Building a superpotential for the attractive Hellmann potential, one function at a time

In the continuum in three dimensions, H = −½∇² + V(r) in atomic units, with V(r) = −(1 + 10e^(−2r))/r. Bound the lowest level E with ℓ = 0 and with ℓ = 1 by factorizing H. Errors are relative to the binding energy.

Bounds are rounded outwards (lower ones down, upper ones up). Errors come from the printed numbers, unless stated otherwise.

For ℓ = 0 and any φ(r), let A = d/dr − 1/r + φ. On reduced radial functions H = ½A†A + L, where L = V + ½(φ′ + 2φ/r − φ²), so E ≥ inf L (Barta), as A†A ≥ 0. If the solution of Au = 0 has a finite norm and energy, it gives the upper bound ⟨L⟩. Maximizing inf L is a convex problem. Of 27 candidate terms, each step adds the one that does best and can be rounded and proved in interval arithmetic, with near ties going to the shorter formula. A few of the others, picked by rank, are compared with it, using unrounded and uncertified optima. The tables give each step's bounds, L at a few radii, and the time to round and prove the lower bound. Errors are measured from the middle of the node count's interval.

1. Alone, 1/(0.5 + r) leaves an error of 20%. Using e^(−2r) instead would make it 1.2 times as large, and using a constant instead would make it 2.1 times as large. With φ = 6.4/(0.5 + r), L = −1/r + 6.4/(r(0.5 + r)) − 23.68/(0.5 + r)² − 10e^(−2r)/r ≥ −51.6, tightest at r ≈ 0.083. Here u = r (0.5 + r)^(−6.4).
2. Adding r e^(−2r) removes 96% of the error. That gain would be 99% as large with r/(0.25 + r²), 91% with e^(−5r) and under 1% with 1/r. With φ = 5.5/(0.5 + r) + 20.2r e^(−2r), L = −1/r + 5.5/(r(0.5 + r)) − 17.875/(0.5 + r)² − 10e^(−2r)/r + 30.3e^(−2r) − 20.2r e^(−2r) − 111.1r e^(−2r)/(0.5 + r) − 204.02r²e^(−4r) ≥ −43.28, tightest at r ≈ 0.13. Here u = r (0.5 + r)^(−11/2) exp(5.05e^(−2r) + 10.1r e^(−2r)).
3. Adding a constant removes 93% of the error. That gain would be 75% as large with r e^(−25r²), 54% with r e^(−5r) and 7.7% with 1/r. With φ = 1.3/(0.5 + r) + 3.27r e^(−2r) + 8.4123, L = 7.4123/r − 35.383395645 + 1.3/(r(0.5 + r)) − 10.93599/(0.5 + r) − 1.495/(0.5 + r)² − 10e^(−2r)/r + 4.905e^(−2r) − 30.778221r e^(−2r) − 4.251r e^(−2r)/(0.5 + r) − 5.34645r²e^(−4r) ≥ −42.978, tightest at r ≈ 0.061 and 0.23.
4. Adding e^(−10r) removes 95% of the error. That gain would be about as large with r/(0.25 + r²). With φ = 0.97/(0.5 + r) + 1.444r e^(−2r) + 9.14047 − 0.08047e^(−10r), φ′ = −3.88/(1 + 2r)² + 1.444(1 − 2r)e^(−2r) + 0.8047e^(−10r) and L ≥ −42.95718, tightest at r ≈ 0.082 and 0.26.

A validated node count gives −42.9561801 < E < −42.9561800.
step | lower | error | upper | error | L(0.02) | L(0.061) | L(0.12) | L(0.22) | L(0.4) | time
1 | −51.6 | 20% | −41.6 | 3.2% | −2.6 | −49.7 | −49.5 | −39.1 | −25.2 | 10 ms
2 | −43.28 | 0.75% | −42.937 | 0.045% | −43.11 | −43.13 | −43.27 | −42.89 | −39.32 | 30 ms
3 | −42.978 | 0.051% | −42.956149 | 0.000072% | −42.761 | −42.977 | −42.963 | −42.977 | −42.821 | 70 ms
4 | −42.95718 | 0.0023% | −42.95617970 | 8.1×10⁻⁷% | −42.95248 | −42.95683 | −42.95675 | −42.95688 | −42.9455 | 0.1 s

Refitting without one term multiplies the final unrounded error by 2500 (1/(0.5 + r)), 160 (r e^(−2r)), 190 (a constant) and 21 (e^(−10r)). At step 3 the dual optimum (uncertified), the lowest-energy distribution that these terms can't rule out, puts probabilities 0.498 and 0.502 at r ≈ 0.0583 and 0.224. Its ⟨r⟩ ≈ 0.141 and ⟨V⟩ ≈ −101 compare with the true 0.140 and −101.

For ℓ = 1, L = V + ½(φ′ + 4φ/r − φ²).

1. Alone, 1/(2 + r) leaves an error of 3.2%. Using e^(−0.5r) instead would make it 2.5 times as large, and using 1/√r instead would make it 32 times as large. With φ = 11/(2 + r), L = −1/r + 22/(r(2 + r)) − 66/(2 + r)² − 10e^(−2r)/r ≥ −2.371, tightest at r ≈ 0.81. Here u = r² (2 + r)⁻¹¹.
2. Adding r e^(−2r) removes 79% of the error. That gain would be 95% as large with r/(0.25 + r²). With φ = 11.06/(2 + r) − 0.323r e^(−2r), L = −1/r + 22.12/(r(2 + r)) − 66.6918/(2 + r)² − 10e^(−2r)/r − 0.8075e^(−2r) + 0.323r e^(−2r) + 3.57238r e^(−2r)/(2 + r) − 0.0521645r²e^(−4r) ≥ −2.313, tightest at r ≈ 0.27 and 0.72. Here u = r² (2 + r)^(−11.06) exp(−0.08075e^(−2r) − 0.1615r e^(−2r)).
3. Adding e^(−5r) removes 27% of the error. That gain would be 90% as large with r/(0.25 + r²). With φ = 11.3/(2 + r) − 0.773r e^(−2r) − 0.14e^(−5r), L = −1/r + 22.6/(r(2 + r)) − 69.495/(2 + r)² − 10e^(−2r)/r − 1.9325e^(−2r) + 0.773r e^(−2r) + 8.7349r e^(−2r)/(2 + r) − 0.2987645r²e^(−4r) − 0.28e^(−5r)/r + 0.35e^(−5r) + 1.582e^(−5r)/(2 + r) − 0.10822r e^(−7r) − 0.0098e^(−10r) ≥ −2.309, tightest at r ≈ 0.26 and 0.88.

A validated node count gives −2.297978 < E < −2.297977.
step | lower | error | upper | error | L(0.1) | L(0.32) | L(0.56) | L(0.93) | L(2) | time
1 | −2.371 | 3.2% | −2.29708 | 0.039% | −2.077 | −2.231 | −2.337 | −2.363 | −1.967 | 10 ms
2 | −2.313 | 0.65% | −2.29719 | 0.034% | −2.158 | −2.311 | −2.310 | −2.303 | −1.965 | 40 ms
3 | −2.309 | 0.48% | −2.29757 | 0.018% | −2.231 | −2.307 | −2.300 | −2.308 | −2.037 | 80 ms

At step 3 the dual optimum (uncertified), the lowest-energy distribution that these terms can't rule out, puts probabilities 0.338 and 0.662 at r ≈ 0.260 and 0.884. Its ⟨r⟩ ≈ 0.673 and ⟨V⟩ ≈ −11.1 compare with the true 0.623 and −11.4.

These factorizations alone put the excitation energy between 40.647 and 40.660.